# Selected configuration interaction with a rigorous bound on everything left out: 6 electrons in 5 orbitals of the anion CC1=[C-]C1

The anion C₄H₅⁻ (SMILES CC1=[C-]C1, with its heavy atoms numbered from the left). Its heavy atoms lie in the xy plane. Bond lengths in Å: C2–C3 1.33; C3–C4 1.59. We keep 6 electrons in 5 localized RHF/6-31G* orbitals, and freeze the other 24. Filled in the mean field: 1 = sp(C3) − p(C4), 2 = sp(C3), 3 = πz(C2–C3). Empty: 4 = πz*(C2–C3), 5 = σ*(C3–C4). The exchange integrals (pq|pq) listed below are rounded up, to keep the repulsion positive.

H = Σ h_pq E_pq + ½ Σ (pq|rs) (E_pq E_rs − δ_qr E_ps), where E_pq = a†_p↑ a_q↑ + a†_p↓ a_q↓. It is defined by these rounded integrals, in units of 5 millihartree, with h_pq = h_qp and (pq|rs) = (qp|rs) = (rs|pq). Any others are zero.
h11 = −432, h22 = −437, h33 = −390, h44 = −365, h55 = −355, h12 = −26, h15 = −49, h25 = −14, h34 = 49
(11|11) = 110, (11|22) = 72, (11|33) = 69, (11|44) = 75, (11|55) = 106, (22|22) = 125, (22|33) = 71, (22|44) = 92, (22|55) = 92, (33|33) = 91, (33|44) = 90, (33|55) = 77, (44|44) = 102, (44|55) = 89, (55|55) = 117
(12|12) = 4, (13|13) = 2, (14|14) = 3, (15|15) = 25, (23|23) = 5, (24|24) = 13, (25|25) = 10, (34|34) = 25, (35|35) = 3, (45|45) = 5
(11|12) = 4, (11|15) = −6, (11|25) = 10, (11|34) = −8, (22|12) = 2, (22|15) = 22, (22|25) = −4, (22|34) = −24, (33|15) = 9, (33|25) = 1, (33|34) = 6, (44|12) = 2, (44|15) = 17, (44|25) = 1, (44|34) = −7, (55|12) = 4, (55|15) = 7, (55|25) = 7, (55|34) = −15
(12|15) = 3, (12|25) = 5, (12|34) = −2, (13|14) = −2, (13|23) = 1, (13|24) = −2, (13|35) = 1, (13|45) = −2, (14|23) = −1, (14|24) = 3, (14|35) = −2, (14|45) = 3, (15|25) = −1, (15|34) = −9, (23|24) = −7, (23|35) = 1, (23|45) = −2, (24|35) = −2, (24|45) = 3, (35|45) = −3

Proved bounds are rounded outwards, and the gaps between them come from the printed numbers. Means, estimates and other approximate numbers below are rounded one at a time, so a list of them can miss its exact total in the last digit, and one that shows as zero may just be small.

Let E be the lowest energy of 6 electrons with total spin 0. Diagonalizing H among a few configurations gives an upper bound, and second-order perturbation theory estimates what the others add. The aim is to turn that estimate into a lower bound, without using any matrix element between two of the others. Write n1 = E_11, T12 = E_12 + E_21 and so on.

## A cheap bound that depends only on the occupations

Let δn = n − (2, 2, 2, 0, 0), and let X_pq be δn_p for p = q and T_pq for p < q. Let W = ½ Σ (pq|rs) X_pq X_rs, summed over p ≤ q and r ≤ s. Then H − W is a one-electron operator, which is h plus the mean field's Hartree potential, less its Hartree energy and the self-interaction ½ Σ (pr|rq) E_pq:
H − W = −1445 − 2 δn1 + 20.5 δn2 + 9 δn3 + 75 δn4 + 115 δn5 − 18.5 T12 − 4 T15 − 5 T25 + 3.5 T34
Completing the square on each T in W leaves a screened repulsion between the δn alone. Rounded, with its diagonal lowered until an exact Cholesky factorization shows that W − W′ is a sum of squares, it is
W′ = 46.5 δn1² + 45.5 δn2² + 40 δn3² + 44 δn4² + 50.5 δn5² + 73 δn1 δn2 + 73 δn1 δn3 + 76 δn1 δn4 + 94 δn1 δn5 + 71 δn2 δn3 + 77 δn2 δn4 + 79 δn2 δn5 + 83 δn3 δn4 + 77 δn3 δn5 + 82 δn4 δn5
Squaring a_p ± a_q and its adjoint shows that ±T_pq is at most n_p + n_q, at most 4 − n_p − n_q, and so at most 2. Bound each T in H − W by the first of these if the mean field puts fewer than two electrons in p and q, by the second if it puts more, and otherwise by 2. Then H ≥ M, where
M = −1470 + 16.5 δn1 + 39 δn2 + 9 δn3 + 75 δn4 + 115 δn5 + W′

From here on, write the occupations in a row, and measure energies from that of the mean-field determinant 22200, which is −1366. M is −104 there, so it is a poor bound by itself. But it is positive for most occupations, and only six of the 45 ways to occupy the orbitals with this spin have M ≤ 0:
22200: −104, 22110: −37, 21210: −55.5, 21201: −11, 12210: −31, 12201: −2.5

## Completing the square on the coupling

Let P project on some chosen occupations, with all their spin couplings, and Q on the rest. Take an energy L below the M of all the rest, and let D = Q (M − L) Q and C = Q H P. Then
H − L = (D + C)† D⁻¹ (D + C) + Q (H − M) Q + [P (H − L) P − C† D⁻¹ C].
The first two terms are nonnegative, so E ≥ L whenever the small matrix in brackets is. That matrix is second-order perturbation theory, with M in its denominators in place of the true energies. In each round below, the matrix in brackets was checked to be positive in exact arithmetic, and the upper bound, which is the lowest eigenvalue of PHP rounded up, was checked too. We stop if the two bounds differ by less than 1 millihartree plus 12% of the upper bound's size. Start with P as the occupations just listed.

## Round 1

P has six states. The upper bound is −0.01, and the highest L that works is −24.72. The lowest eigenvector x of the matrix in brackets has its main weights of about 1.00 on 22200.
For the main occupations outside P, the table shows the length v of the part of Hx that has them, the mean energy H̄ of that part, and how much it lowers the energy of x in perturbation theory and in the bound. The table has up to ten of them, those for which its last column is largest.

| occupations | v | H̄ | M | v²/(H̄ − L) | v²/(M − L) |
| --- | --- | --- | --- | --- | --- |
| 22020 | 26.15 | 151.0 | 32 | 3.89 | 12.06 |
| 22002 | 3.23 | 272.0 | 162 | 0.04 | 0.06 |
| 21111 | 4.16 | 181.2 | 55 | 0.08 | 0.22 |
| 20220 | 12.36 | 171.0 | 18 | 0.78 | 3.58 |
| 20202 | 10.00 | 278.0 | 116 | 0.33 | 0.71 |
| 12111 | 17.25 | 243.0 | 66.5 | 1.11 | 3.26 |
| 11220 | 4.12 | 157.0 | 25.5 | 0.09 | 0.34 |
| 11202 | 1.72 | 227.0 | 91.5 | 0.01 | 0.03 |
| 02220 | 2.89 | 226.0 | 71 | 0.03 | 0.09 |
| 02202 | 25.27 | 259.0 | 105 | 2.25 | 4.92 |

Summed over everything outside P, with unrounded values, the energy of x is lowered by about 8.64 in perturbation theory and by 25.29 in the bound.
In the table, the difference is largest for 22020, 20220, 12111 and 02202, so move those into P.

## Round 2

P has eleven states. The upper bound is −7.86, and the highest L that works is −9.58. The lowest eigenvector x of the matrix in brackets has its main weights of about 0.96 on 22200 and 0.02 on 22020.

| occupations | v | H̄ | M | v²/(H̄ − L) | v²/(M − L) |
| --- | --- | --- | --- | --- | --- |
| 22002 | 2.27 | 272.0 | 162 | 0.02 | 0.03 |
| 21111 | 4.38 | 181.9 | 55 | 0.10 | 0.30 |
| 20202 | 9.44 | 278.0 | 116 | 0.31 | 0.71 |
| 12021 | 4.63 | 309.0 | 137.5 | 0.07 | 0.15 |
| 11220 | 2.45 | 157.0 | 25.5 | 0.04 | 0.17 |
| 11202 | 3.65 | 227.0 | 91.5 | 0.06 | 0.13 |
| 02220 | 2.10 | 226.0 | 71 | 0.02 | 0.05 |
| 02112 | 2.89 | 364.0 | 176 | 0.02 | 0.05 |
| 02022 | 7.22 | 432.0 | 249 | 0.12 | 0.20 |
| 00222 | 2.51 | 414.0 | 227 | 0.01 | 0.03 |

Summed over everything outside P, with unrounded values, the energy of x is lowered by about 0.78 in perturbation theory and by 1.85 in the bound.
In the table, the difference is largest for 21111, 20202, 11220 and 02022, so move those into P.

## Round 3

P has 16 states. The upper bound is −8.38, and the highest L that works is −8.83. The lowest eigenvector x of the matrix in brackets has its main weights of about 0.96 on 22200 and 0.02 on 22020.

Summed over everything outside P, with unrounded values, the energy of x is lowered by about 0.22 in perturbation theory and by 0.47 in the bound.
The two bounds are now close, so stop here.

## Result

So −1374.83 ≤ E ≤ −1374.38 is proved for this Hamiltonian. The window is 0.45 wide (about 2.3 millihartree), against the 8.38 by which the upper bound lies below the mean-field determinant. Diagonalizing in floating point gives E ≈ −1374.59, which isn't part of the proof.

# The same method for one Si=C bond and one lone pair of the molecule CC1CNC1=[SiH2]

The molecule C₄H₉NSi (SMILES CC1CNC1=[SiH2], with its heavy atoms numbered from the left). Bond lengths in Å: C5–Si 1.76. We keep 6 electrons in 5 localized RHF/6-31G orbitals, and freeze the other 48. Filled in the mean field: 1 = σ(C5–Si), 2 = sp(N), 3 = π(C5–Si). Empty: 4 = π*(C5–Si), 5 = σ*(C5–Si). The exchange integrals (pq|pq) listed below are rounded up, to keep the repulsion positive.

H = Σ h_pq E_pq + ½ Σ (pq|rs) (E_pq E_rs − δ_qr E_ps), where E_pq = a†_p↑ a_q↑ + a†_p↓ a_q↓. It is defined by these rounded integrals, in millihartree, with h_pq = h_qp and (pq|rs) = (qp|rs) = (rs|pq). Any others are zero.
h11 = −2607, h22 = −2123, h33 = −1867, h44 = −1769, h55 = −1593, h12 = −4, h13 = 4, h14 = 21, h15 = −250, h23 = 140, h24 = −13, h25 = −10, h34 = −328, h35 = −22, h45 = 29
(11|11) = 623, (11|22) = 259, (11|33) = 406, (11|44) = 418, (11|55) = 499, (22|22) = 676, (22|33) = 232, (22|44) = 286, (22|55) = 230, (33|33) = 352, (33|44) = 358, (33|55) = 363, (44|44) = 397, (44|55) = 379, (55|55) = 448
(12|12) = 2, (13|13) = 52, (14|14) = 27, (15|15) = 109, (23|23) = 8, (24|24) = 38, (25|25) = 2, (34|34) = 110, (35|35) = 22, (45|45) = 27
(11|13) = 4, (11|14) = −7, (11|15) = 101, (11|23) = −19, (11|24) = −34, (11|25) = 3, (11|34) = 89, (11|35) = 8, (11|45) = −7, (22|12) = −1, (22|13) = −4, (22|14) = −4, (22|15) = 39, (22|23) = −12, (22|24) = 111, (22|34) = 67, (22|35) = 2, (22|45) = −8, (33|12) = −1, (33|14) = 1, (33|15) = 33, (33|23) = −10, (33|24) = −30, (33|25) = 2, (33|34) = 41, (33|35) = 7, (33|45) = −4, (44|12) = −1, (44|13) = 2, (44|14) = −1, (44|15) = 67, (44|23) = −18, (44|24) = −23, (44|25) = 3, (44|34) = 78, (44|35) = 3, (44|45) = −6, (55|14) = −6, (55|15) = 64, (55|23) = −10, (55|24) = −33, (55|25) = 3, (55|34) = 47, (55|35) = 5, (55|45) = −5
(12|13) = −3, (12|14) = −5, (12|35) = −3, (12|45) = −2, (13|14) = 21, (13|15) = 6, (13|23) = −3, (13|24) = −2, (13|25) = −6, (13|34) = 10, (13|35) = −5, (13|45) = 32, (14|15) = −1, (14|23) = −1, (14|24) = −2, (14|25) = −2, (14|35) = 16, (14|45) = 15, (15|23) = −18, (15|24) = −4, (15|25) = 1, (15|34) = 81, (15|45) = −6, (23|24) = 2, (23|34) = −26, (23|45) = 1, (24|25) = −1, (24|34) = −2, (24|35) = −1, (24|45) = −1, (25|34) = 1, (25|35) = 1, (25|45) = −5, (34|35) = −1, (34|45) = −4, (35|45) = −1

Let E be the lowest energy of 6 electrons with total spin 0.

## A cheap bound that depends only on the occupations

Let δn = n − (2, 2, 2, 0, 0), and let X_pq be δn_p for p = q and T_pq for p < q. Let W = ½ Σ (pq|rs) X_pq X_rs, summed over p ≤ q and r ≤ s. Then H − W is a one-electron operator, which is h plus the mean field's Hartree potential, less its Hartree energy and the self-interaction ½ Σ (pr|rq) E_pq:
H − W = −8387 − 437.5 δn1 − 152 δn2 − 159 δn3 + 55.5 δn4 + 287 δn5 − 5.5 T12 + 2 T13 + 3 T14 + 8.5 T15 + 71 T23 + 55 T24 − T25 − 4.5 T34 + 5 T35 − 2 T45
Completing the square on each T in W leaves a screened repulsion between the δn alone. Rounded, with its diagonal lowered until an exact Cholesky factorization shows that W − W′ is a sum of squares, it is
W′ = 222.5 δn1² + 148.5 δn2² + 152.5 δn3² + 161.5 δn4² + 178.5 δn5² + 296 δn1 δn2 + 328 δn1 δn3 + 319 δn1 δn4 + 377 δn1 δn5 + 290 δn2 δn3 + 299 δn2 δn4 + 292 δn2 δn5 + 307 δn3 δn4 + 307 δn3 δn5 + 314 δn4 δn5
Squaring a_p ± a_q and its adjoint shows that ±T_pq is at most n_p + n_q, at most 4 − n_p − n_q, and so at most 2. Bound each T in H − W by the first of these if the mean field puts fewer than two electrons in p and q, by the second if it puts more, and otherwise by 2. Then H ≥ M, where
M = −8541 − 430 δn1 − 75.5 δn2 − 86 δn3 + 53.5 δn4 + 285 δn5 + W′

From here on, write the occupations in a row, and measure energies from that of the mean-field determinant 22200, which is −8079. M is −462 there, so it is a poor bound by itself. But it is positive for most occupations, and only eight of the 45 ways to occupy the orbitals with this spin have M ≤ 0:
22200: −462, 22110: −315.5, 22101: −67, 22020: −155, 21210: −322, 21201: −66.5, 21120: −168.5, 20220: −160

## Completing the square on the coupling

In each round below, the matrix in brackets was checked to be positive in exact arithmetic, and the upper bound, which is the lowest eigenvalue of PHP rounded up, was checked too. Start with P as the occupations just listed.

## Round 1

P has eight states. The upper bound is −25.0, and the highest L that works is −68.7. The lowest eigenvector x of the matrix in brackets has its main weights of about 0.97 on 22200 and 0.02 on 22020.

| occupations | v | H̄ | M | v²/(H̄ − L) | v²/(M − L) |
| --- | --- | --- | --- | --- | --- |
| 22002 | 17.6 | 906 | 376 | 0.3 | 0.7 |
| 21111 | 2.9 | 1012 | 78 | 0.0 | 0.1 |
| 12201 | 5.6 | 885 | 277 | 0.0 | 0.1 |
| 12111 | 131.9 | 1205 | 439.5 | 13.7 | 34.2 |
| 12021 | 4.5 | 1358 | 616 | 0.0 | 0.0 |
| 11211 | 6.9 | 1300 | 416 | 0.0 | 0.1 |
| 11121 | 5.8 | 1468 | 585.5 | 0.0 | 0.1 |
| 02220 | 17.7 | 1178 | 765 | 0.3 | 0.4 |
| 02202 | 107.7 | 1625 | 1064 | 6.8 | 10.2 |
| 02022 | 16.4 | 2076 | 1435 | 0.1 | 0.2 |

Summed over everything outside P, with unrounded values, the energy of x is lowered by about 21.3 in perturbation theory and by 46.1 in the bound.
In the table, the difference is largest for 12111, so move that into P.

## Round 2

P has ten states. The upper bound is −37.5, and the highest L that works is −49.3. The lowest eigenvector x of the matrix in brackets has its main weights of about 0.95 on 22200 and 0.04 on 22020.

| occupations | v | H̄ | M | v²/(H̄ − L) | v²/(M − L) |
| --- | --- | --- | --- | --- | --- |
| 22002 | 22.0 | 906 | 376 | 0.5 | 1.1 |
| 21111 | 2.4 | 1010 | 78 | 0.0 | 0.0 |
| 20211 | 1.6 | 1678 | 93.5 | 0.0 | 0.0 |
| 12201 | 10.0 | 885 | 277 | 0.1 | 0.3 |
| 12021 | 10.6 | 1358 | 616 | 0.1 | 0.2 |
| 11121 | 11.2 | 1478 | 585.5 | 0.1 | 0.2 |
| 02220 | 21.1 | 1178 | 765 | 0.4 | 0.5 |
| 02202 | 97.0 | 1625 | 1064 | 5.6 | 8.5 |
| 02112 | 7.0 | 1944 | 1242.5 | 0.0 | 0.0 |
| 02022 | 35.6 | 2076 | 1435 | 0.6 | 0.9 |

Summed over everything outside P, with unrounded values, the energy of x is lowered by about 7.4 in perturbation theory and by 11.8 in the bound.
In the table, the difference is largest for 22002 and 02202, so move those into P.

## Round 3

P has twelve states. The upper bound is −43.5, and the highest L that works is −46.4. The lowest eigenvector x of the matrix in brackets has its main weights of about 0.94 on 22200 and 0.04 on 22020.

Summed over everything outside P, with unrounded values, the energy of x is lowered by about 1.7 in perturbation theory and by 3.0 in the bound.
The two bounds are now close, so stop here.

## Result

So −8125.4 ≤ E ≤ −8122.5 is proved for this Hamiltonian. The window is 2.9 millihartree wide, against the 43.5 by which the upper bound lies below the mean-field determinant. Diagonalizing in floating point gives E ≈ −8124.1, which isn't part of the proof.

# The same method for one C=N bond and one lone pair of adenine

Adenine (C₅H₅N₅, SMILES Nc1ncnc2[nH]cnc12, with its heavy atoms numbered from the left). Bond lengths in Å: C8–N9 1.30. We keep 6 electrons in 5 localized RHF/6-31G orbitals, and freeze the other 64. Filled in the mean field: 1 = σ(C8–N9), 2 = sp(N9), 3 = π(C8–N9). Empty: 4 = π*(C8–N9), 5 = σ*(C8–N9). The exchange integrals (pq|pq) listed below are rounded up, to keep the repulsion positive.

H = Σ h_pq E_pq + ½ Σ (pq|rs) (E_pq E_rs − δ_qr E_ps), where E_pq = a†_p↑ a_q↑ + a†_p↓ a_q↓. It is defined by these rounded integrals, in units of 5 millihartree, with h_pq = h_qp and (pq|rs) = (qp|rs) = (rs|pq). Any others are zero.
h11 = −777, h22 = −642, h33 = −575, h44 = −485, h55 = −500, h12 = −29, h15 = 73, h25 = 18, h34 = 78
(11|11) = 162, (11|22) = 104, (11|33) = 109, (11|44) = 105, (11|55) = 145, (22|22) = 150, (22|33) = 95, (22|44) = 89, (22|55) = 104, (33|33) = 96, (33|44) = 93, (33|55) = 105, (44|44) = 97, (44|55) = 105, (55|55) = 140
(12|12) = 7, (13|13) = 13, (14|14) = 5, (15|15) = 34, (23|23) = 8, (24|24) = 8, (25|25) = 7, (34|34) = 27, (35|35) = 6, (45|45) = 8
(11|15) = −9, (11|25) = −10, (11|34) = −7, (22|12) = 7, (22|15) = −26, (22|25) = 2, (22|34) = −31, (33|12) = 1, (33|15) = −8, (33|25) = −4, (33|34) = −10, (44|15) = −2, (44|25) = −4, (44|34) = −2, (55|12) = −1, (55|15) = −7, (55|25) = −7, (55|34) = −6
(12|15) = −5, (12|25) = −4, (12|34) = −4, (13|14) = −1, (13|23) = 4, (13|24) = −5, (13|35) = −1, (13|45) = 9, (14|23) = −3, (14|24) = 2, (14|35) = 5, (15|25) = −3, (15|34) = 23, (23|24) = −7, (23|35) = −2, (23|45) = 2, (24|35) = 1, (24|45) = −3, (25|34) = −3

Let E be the lowest energy of 6 electrons with total spin 0.

## A cheap bound that depends only on the occupations

Let δn = n − (2, 2, 2, 0, 0), and let X_pq be δn_p for p = q and T_pq for p < q. Let W = ½ Σ (pq|rs) X_pq X_rs, summed over p ≤ q and r ≤ s. Then H − W is a one-electron operator, which is h plus the mean field's Hartree potential, less its Hartree energy and the self-interaction ½ Σ (pr|rq) E_pq:
H − W = −2491 − 137.5 δn1 − 34 δn2 − 50 δn3 + 16.5 δn4 + 110.5 δn5 − 18 T12 − 2.5 T15 + 1.5 T25 − 8 T34
Completing the square on each T in W leaves a screened repulsion between the δn alone. Rounded, with its diagonal lowered until an exact Cholesky factorization shows that W − W′ is a sum of squares, it is
W′ = 58.5 δn1² + 56 δn2² + 41.5 δn3² + 45 δn4² + 56 δn5² + 98 δn1 δn2 + 88 δn1 δn3 + 89 δn1 δn4 + 110 δn1 δn5 + 84 δn2 δn3 + 87 δn2 δn4 + 99 δn2 δn5 + 85 δn3 δn4 + 88 δn3 δn5 + 92 δn4 δn5
Squaring a_p ± a_q and its adjoint shows that ±T_pq is at most n_p + n_q, at most 4 − n_p − n_q, and so at most 2. Bound each T in H − W by the first of these if the mean field puts fewer than two electrons in p and q, by the second if it puts more, and otherwise by 2. Then H ≥ M, where
M = −2515 − 119.5 δn1 − 16 δn2 − 50 δn3 + 16.5 δn4 + 110.5 δn5 + W′

From here on, write the occupations in a row, and measure energies from that of the mean-field determinant 22200, which is −2404. M is −111 there, so it is a poor bound by itself. But it is positive for most occupations, and only three of the 45 ways to occupy the orbitals with this spin have M ≤ 0:
22200: −111, 22110: −43, 21210: −64.5

## Completing the square on the coupling

In each round below, the matrix in brackets was checked to be positive in exact arithmetic, and the upper bound, which is the lowest eigenvalue of PHP rounded up, was checked too. Start with P as the occupations just listed.

## Round 1

P has three states. The upper bound is 0.00, and the highest L that works is −27.66. The lowest eigenvector x of the matrix in brackets has its main weights of about 0.99 on 22200.

| occupations | v | H̄ | M | v²/(H̄ − L) | v²/(M − L) |
| --- | --- | --- | --- | --- | --- |
| 22020 | 27.96 | 157.0 | 28 | 4.23 | 14.05 |
| 22002 | 5.97 | 334.0 | 248 | 0.10 | 0.13 |
| 21111 | 7.22 | 284.4 | 97.5 | 0.17 | 0.42 |
| 20220 | 8.91 | 223.0 | 10 | 0.32 | 2.11 |
| 20202 | 6.97 | 428.0 | 194 | 0.11 | 0.22 |
| 12201 | 4.95 | 293.0 | 123.5 | 0.08 | 0.16 |
| 12111 | 42.60 | 393.7 | 194.5 | 4.31 | 8.17 |
| 11220 | 3.58 | 249.0 | 98 | 0.05 | 0.10 |
| 02220 | 5.11 | 365.0 | 219 | 0.07 | 0.11 |
| 02202 | 33.84 | 530.0 | 367 | 2.05 | 2.90 |

Summed over everything outside P, with unrounded values, the energy of x is lowered by about 11.58 in perturbation theory and by 28.58 in the bound.
In the table, the difference is largest for 22020 and 12111, so move those into P.

## Round 2

P has six states. The upper bound is −7.91, and the highest L that works is −13.99. The lowest eigenvector x of the matrix in brackets has its main weights of about 0.97 on 22200 and 0.02 on 22020.

| occupations | v | H̄ | M | v²/(H̄ − L) | v²/(M − L) |
| --- | --- | --- | --- | --- | --- |
| 22002 | 6.38 | 334.0 | 248 | 0.12 | 0.16 |
| 21201 | 2.32 | 180.0 | 28.5 | 0.03 | 0.13 |
| 21111 | 7.70 | 286.2 | 97.5 | 0.20 | 0.53 |
| 20220 | 7.47 | 223.0 | 10 | 0.24 | 2.33 |
| 20202 | 6.90 | 428.0 | 194 | 0.11 | 0.23 |
| 12201 | 3.53 | 293.0 | 123.5 | 0.04 | 0.09 |
| 11220 | 2.79 | 249.0 | 98 | 0.03 | 0.07 |
| 02220 | 4.85 | 365.0 | 219 | 0.06 | 0.10 |
| 02202 | 30.83 | 530.0 | 367 | 1.75 | 2.49 |
| 02022 | 8.20 | 683.0 | 518 | 0.10 | 0.13 |

Summed over everything outside P, with unrounded values, the energy of x is lowered by about 2.70 in perturbation theory and by 6.32 in the bound.
In the table, the difference is largest for 20220 and 02202, so move those into P.

## Round 3

P has eight states. The upper bound is −9.88, and the highest L that works is −13.14. The lowest eigenvector x of the matrix in brackets has its main weights of about 1.00 on 21210.
So L is now limited by a state that is unlike the mean field. What lowers it most is its coupling to 21120, whose M is 18.64 above L.

| occupations | v | H̄ | M | v²/(H̄ − L) | v²/(M − L) |
| --- | --- | --- | --- | --- | --- |
| 21120 | 36.00 | 170.0 | 5.5 | 7.08 | 69.53 |
| 21012 | 6.00 | 443.0 | 278.5 | 0.08 | 0.12 |
| 20211 | 10.00 | 320.0 | 93 | 0.30 | 0.94 |
| 20121 | 5.00 | 407.0 | 164 | 0.06 | 0.14 |
| 12210 | 28.00 | 163.0 | 39.5 | 4.45 | 14.89 |
| 12120 | 7.00 | 254.0 | 111.5 | 0.18 | 0.39 |
| 11211 | 32.89 | 376.0 | 172 | 2.78 | 5.84 |
| 11121 | 29.63 | 460.8 | 245 | 1.85 | 3.40 |
| 02211 | 5.00 | 442.0 | 284 | 0.05 | 0.08 |
| 01212 | 34.00 | 612.0 | 417.5 | 1.85 | 2.68 |

Summed over everything outside P, with unrounded values, the energy of x is lowered by about 18.72 in perturbation theory and by 98.09 in the bound.
In the table, the difference is largest for 21120, so move that into P.

## Round 4

P has nine states. The upper bound is −9.88, and the highest L that works is −11.31. The lowest eigenvector x of the matrix in brackets has its main weights of about 0.97 on 22200 and 0.02 on 22020.

Summed over everything outside P, with unrounded values, the energy of x is lowered by about 0.71 in perturbation theory and by 1.45 in the bound.
More rounds would narrow the window further, at the cost of a larger matrix. But we allow only four rounds, or five if the fourth is limited by a state that is unlike the mean field.

## Result

So −2415.31 ≤ E ≤ −2413.88 is proved for this Hamiltonian. The window is 1.43 wide (about 7.2 millihartree), against the 9.88 by which the upper bound lies below the mean-field determinant. Diagonalizing in floating point gives E ≈ −2414.57, which isn't part of the proof.

# The same method for one C=N bond and one lone pair of adenine with its C8–H15 bond stretched to 2.60 Å

Adenine (C₅H₅N₅, SMILES Nc1ncnc2[nH]cnc12, with its heavy atoms numbered from the left), with its C8–H15 bond stretched from 1.07 to 2.60 Å. Bond lengths in Å: C8–N9 1.30. We keep 6 electrons in 5 localized RHF/6-31G orbitals, and freeze the other 64. Filled in the mean field: 1 = σ(C8–N9), 2 = sp(N9), 3 = π(C8–N9). Empty: 4 = π*(C8–N9), 5 = σ*(C8–N9). The exchange integrals (pq|pq) listed below are rounded up, to keep the repulsion positive.

H = Σ h_pq E_pq + ½ Σ (pq|rs) (E_pq E_rs − δ_qr E_ps), where E_pq = a†_p↑ a_q↑ + a†_p↓ a_q↓. It is defined by these rounded integrals, in units of 5 millihartree, with h_pq = h_qp and (pq|rs) = (qp|rs) = (rs|pq). Any others are zero.
h11 = −780, h22 = −642, h33 = −584, h44 = −483, h55 = −503, h12 = −25, h15 = 72, h25 = 14, h34 = 77
(11|11) = 161, (11|22) = 103, (11|33) = 110, (11|44) = 104, (11|55) = 144, (22|22) = 146, (22|33) = 96, (22|44) = 87, (22|55) = 103, (33|33) = 98, (33|44) = 93, (33|55) = 106, (44|44) = 98, (44|55) = 105, (55|55) = 140
(12|12) = 7, (13|13) = 13, (14|14) = 6, (15|15) = 33, (23|23) = 8, (24|24) = 7, (25|25) = 8, (34|34) = 27, (35|35) = 6, (45|45) = 8
(11|12) = −2, (11|15) = −8, (11|25) = −9, (11|34) = −7, (22|12) = 6, (22|15) = −25, (22|25) = 3, (22|34) = −30, (33|12) = 1, (33|15) = −9, (33|25) = −3, (33|34) = −11, (44|12) = −1, (44|25) = −4, (55|12) = −2, (55|15) = −7, (55|25) = −7, (55|34) = −6
(12|15) = −4, (12|25) = −3, (12|34) = −4, (13|23) = 4, (13|24) = −5, (13|35) = −1, (13|45) = 9, (14|23) = −3, (14|24) = 2, (14|35) = 5, (14|45) = 1, (15|25) = −3, (15|34) = 23, (23|24) = −7, (23|35) = −2, (23|45) = 2, (24|35) = 1, (24|45) = −3, (25|34) = −4

Let E be the lowest energy of 6 electrons with total spin 0.

## A cheap bound that depends only on the occupations

Let δn = n − (2, 2, 2, 0, 0), and let X_pq be δn_p for p = q and T_pq for p < q. Let W = ½ Σ (pq|rs) X_pq X_rs, summed over p ≤ q and r ≤ s. Then H − W is a one-electron operator, which is h plus the mean field's Hartree potential, less its Hartree energy and the self-interaction ½ Σ (pr|rq) E_pq:
H − W = −2514 − 142 δn1 − 40 δn2 − 52 δn3 + 12 δn4 + 105.5 δn5 − 18.5 T12 − 3 T15 + 2.5 T25 − 10 T34
Completing the square on each T in W leaves a screened repulsion between the δn alone. Rounded, with its diagonal lowered until an exact Cholesky factorization shows that W − W′ is a sum of squares, it is
W′ = 65.5 δn1² + 55.5 δn2² + 44 δn3² + 46.5 δn4² + 59.5 δn5² + 95 δn1 δn2 + 96 δn1 δn3 + 94 δn1 δn4 + 120 δn1 δn5 + 83 δn2 δn3 + 87 δn2 δn4 + 96 δn2 δn5 + 89 δn3 δn4 + 95 δn3 δn5 + 97 δn4 δn5
Squaring a_p ± a_q and its adjoint shows that ±T_pq is at most n_p + n_q, at most 4 − n_p − n_q, and so at most 2. Bound each T in H − W by the first of these if the mean field puts fewer than two electrons in p and q, by the second if it puts more, and otherwise by 2. Then H ≥ M, where
M = −2545 − 123.5 δn1 − 21.5 δn2 − 52 δn3 + 12 δn4 + 105.5 δn5 + W′

From here on, write the occupations in a row, and measure energies from that of the mean-field determinant 22200, which is −2427. M is −118 there, so it is a poor bound by itself. But it is positive for most occupations, and only four of the 45 ways to occupy the orbitals with this spin have M ≤ 0:
22200: −118, 22110: −52.5, 21210: −69.5, 21120: −4

## Completing the square on the coupling

In each round below, the matrix in brackets was checked to be positive in exact arithmetic, and the upper bound, which is the lowest eigenvalue of PHP rounded up, was checked too. Start with P as the occupations just listed.

## Round 1

P has four states. The upper bound is −0.01, and the highest L that works is −30.95. The lowest eigenvector x of the matrix in brackets has its main weights of about 0.98 on 22200 and 0.02 on 22110.

| occupations | v | H̄ | M | v²/(H̄ − L) | v²/(M − L) |
| --- | --- | --- | --- | --- | --- |
| 22020 | 28.65 | 158.0 | 16 | 4.34 | 17.48 |
| 22002 | 5.95 | 328.0 | 231 | 0.10 | 0.14 |
| 21201 | 2.74 | 182.0 | 28 | 0.04 | 0.13 |
| 21111 | 9.33 | 287.5 | 91.5 | 0.27 | 0.71 |
| 20220 | 8.26 | 226.0 | 9 | 0.27 | 1.71 |
| 20202 | 7.93 | 428.0 | 212 | 0.14 | 0.26 |
| 12201 | 4.96 | 291.0 | 116 | 0.08 | 0.17 |
| 12111 | 43.08 | 391.9 | 185.5 | 4.39 | 8.57 |
| 02220 | 5.95 | 371.0 | 225 | 0.09 | 0.14 |
| 02202 | 32.70 | 529.0 | 360 | 1.91 | 2.74 |

Summed over everything outside P, with unrounded values, the energy of x is lowered by about 11.81 in perturbation theory and by 32.38 in the bound.
In the table, the difference is largest for 22020 and 12111, so move those into P.

## Round 2

P has seven states. The upper bound is −8.03, and the highest L that works is −14.05. The lowest eigenvector x of the matrix in brackets has its main weights of about 0.97 on 22200 and 0.02 on 22020.

| occupations | v | H̄ | M | v²/(H̄ − L) | v²/(M − L) |
| --- | --- | --- | --- | --- | --- |
| 22002 | 6.42 | 328.0 | 231 | 0.12 | 0.17 |
| 21201 | 2.63 | 182.0 | 28 | 0.04 | 0.16 |
| 21111 | 9.66 | 288.9 | 91.5 | 0.31 | 0.88 |
| 20220 | 6.66 | 226.0 | 9 | 0.18 | 1.92 |
| 20202 | 7.87 | 428.0 | 212 | 0.14 | 0.27 |
| 12201 | 2.89 | 291.0 | 116 | 0.03 | 0.06 |
| 11220 | 2.93 | 255.0 | 91 | 0.03 | 0.08 |
| 02220 | 5.79 | 371.0 | 225 | 0.09 | 0.14 |
| 02202 | 29.71 | 529.0 | 360 | 1.63 | 2.36 |
| 02022 | 8.19 | 689.0 | 510 | 0.10 | 0.13 |

Summed over everything outside P, with unrounded values, the energy of x is lowered by about 2.70 in perturbation theory and by 6.25 in the bound.
In the table, the difference is largest for 21111, 20220 and 02202, so move those into P.

## Round 3

P has eleven states. The upper bound is −10.13, and the highest L that works is −11.04. The lowest eigenvector x of the matrix in brackets has its main weights of about 0.96 on 22200 and 0.02 on 22020.

Summed over everything outside P, with unrounded values, the energy of x is lowered by about 0.53 in perturbation theory and by 0.93 in the bound.
The two bounds are now close, so stop here.

## Result

So −2438.04 ≤ E ≤ −2437.13 is proved for this Hamiltonian. The window is 0.91 wide (about 4.5 millihartree), against the 10.13 by which the upper bound lies below the mean-field determinant. Diagonalizing in floating point gives E ≈ −2437.67, which isn't part of the proof.